Free energy of the spin-½ anisotropic XY ferromagnet in a field on the rutile net with two types of bond at T = 8

The infinite rutile net has sites A to F in each cell (x,y,z). With a bare letter meaning cell 0, the bonds of type 1 are the translates of A–B(1,0,0), A–C(0,−1,0), A–D, A–D(0,0,−1), A–E, A–E(0,0,−1), B–F, B–F(0,0,−1), C–F and C–F(0,0,−1); those of type 2 are the translates of D–F(1,−1,0) and E–F. Each site has Pauli matrices X, Y, Z, and H is the sum of −2 XᵢXⱼ − YᵢYⱼ over bonds of type 1, −4 XᵢXⱼ − 2 YᵢYⱼ over bonds of type 2 and −2 Zᵢ over sites. Bound f = −T ln tr e^(−H/T) per site.

Bounds are rounded outwards (lower ones down, upper ones up). Gaps and their scale Δ come from the printed numbers, and Δ is rounded up.

Cover the lattice with copies of a tile of N sites. The product of their Gibbs states gives Nf ≤ −T ln tr e^(−H_tile/T) + ⟨cut bonds⟩ (Gibbs–Bogoliubov). For a lower bound, put bonds related by H's symmetries in one class, and divide each coupling in the tile by the share of its class that the tiles keep. H is then the mean of that tiling's symmetric images, and as f is concave in H, Nf is at least the scaled tile's free energy.

The tile 1 = A, 2 = C, 3 = E, 4 = F, 5 = B(1,0,0), 6 = D(−1,1,0) has the trace e^(2.27) + e^(2.23) + e^(1.86) + e^(1.83) + e^(1.57) + … ≈ 113.78, and the cut bonds average zero, so f ≤ −6.3123. Scaling 1–3, 2–4 by 4 and 1–5 by 2 makes the trace e^(4.11) + e^(3.92) + e^(3.38) + e^(3.19) + e^(3.03) + … ≈ 324.93, so f ≥ −7.7115.

Now order the sites by z, then y, then x, then letter. Give each a shield, a few earlier sites, and let h be its bonds to earlier sites plus its field. By strong subadditivity, f is at least the mean over sites of ⟨h⟩ − T[S(site and shield) − S(shield)]. Each term alone is at least −T ln λmax(R), where R is e^(−h/T) traced over the site.
A has the earlier neighbours C(0,−1,0), E(0,0,−1), D(0,0,−1), and R has eigenvalues 2.137 (×2), 2.148 (×2), 2.222, 2.247, 2.716, 2.721. Its shield then grows by F(1,−1,0).
B has the earlier neighbours A(−1,0,0), F(0,0,−1), and R has eigenvalues 2.063, 2.127, 2.323, 2.387. Its shield then grows by A, C(−1,0,0).
C has the earlier neighbour F(0,0,−1), and R has eigenvalues 2.137, 2.148. Its shield then grows by B, D(0,1,−1), E(0,1,−1).
D has the earlier neighbours A, F(1,−1,0), and R has eigenvalues 2.145, 2.278, 2.686, 2.819. Its shield then grows by F(0,−1,0), C.
E has the earlier neighbour A, and R has eigenvalues 2.137, 2.148. Its shield then grows by C, B, D.
F has the earlier neighbours E, C, B, and R has eigenvalues 2.134, 2.138, 2.371, 2.414, 2.450, 2.505, 3.289, 3.296. Its shield then grows by C(−1,0,0).
So −(4/3) ln(2.721 × 2.387 × 2.148 × 2.819 × 2.148 × 3.296) gives f ≥ −7.51. The Markov entropy decomposition instead minimizes that mean over density matrices that agree wherever their images under H's symmetries overlap, with shields grown to k sites. Its gap to the best tiling's f ≤ −6.3123 is given relative to Δ = 1.24, the most that the best lower bound lets f lie below −T ln 2.
k | unknown averages | f ≥ | gap/Δ | time
1 | 112 | −7.1236 | 65% | 0.3 s
2 | 122 | −7.0258 | 58% | 0.2 s
3 | 280 | −6.8905 | 47% | 0.5 s
4 | 1251 | −6.7795 | 38% | 4 s

These are some uncertified averages in the density matrices that attain those bounds.
average | k = 1 | k = 2 | k = 4
⟨XX⟩ on A, B(1,0,0) | 0.478 | 0.447 | 0.343
⟨YY⟩ on A, B(1,0,0) | 0.088 | 0.095 | 0.097
⟨XX⟩ on A, D | 0.477 | 0.478 | 0.350
⟨YY⟩ on A, D | 0.097 | 0.077 | 0.093
⟨XX⟩ on B, F | 0.480 | 0.403 | 0.328
⟨YY⟩ on B, F | 0.101 | 0.100 | 0.103
⟨XX⟩ on D, F(1,−1,0) | 0.520 | 0.545 | 0.496
⟨YY⟩ on D, F(1,−1,0) | 0.162 | 0.178 | 0.202
⟨Z⟩ on A | 0.178 | 0.172 | 0.190

With translations as the only lattice symmetry, k = 2 gives −7.1541. For comparison, the high-temperature series −T ln 2 − (19/2)T⁻¹ + (217/4)T⁻³ is no bound. It is set beside the bounds on f here.
T | k = 2 ≥ | tiles ≤ | series
32 | −22.555 | −22.385 | −22.476
16 | −11.846 | −11.494 | −11.671
8 | −7.026 | −6.312 | −6.627
4 | −5.376 | −4.095 | −4.300
2 | −5.127 | −3.329 | 0.645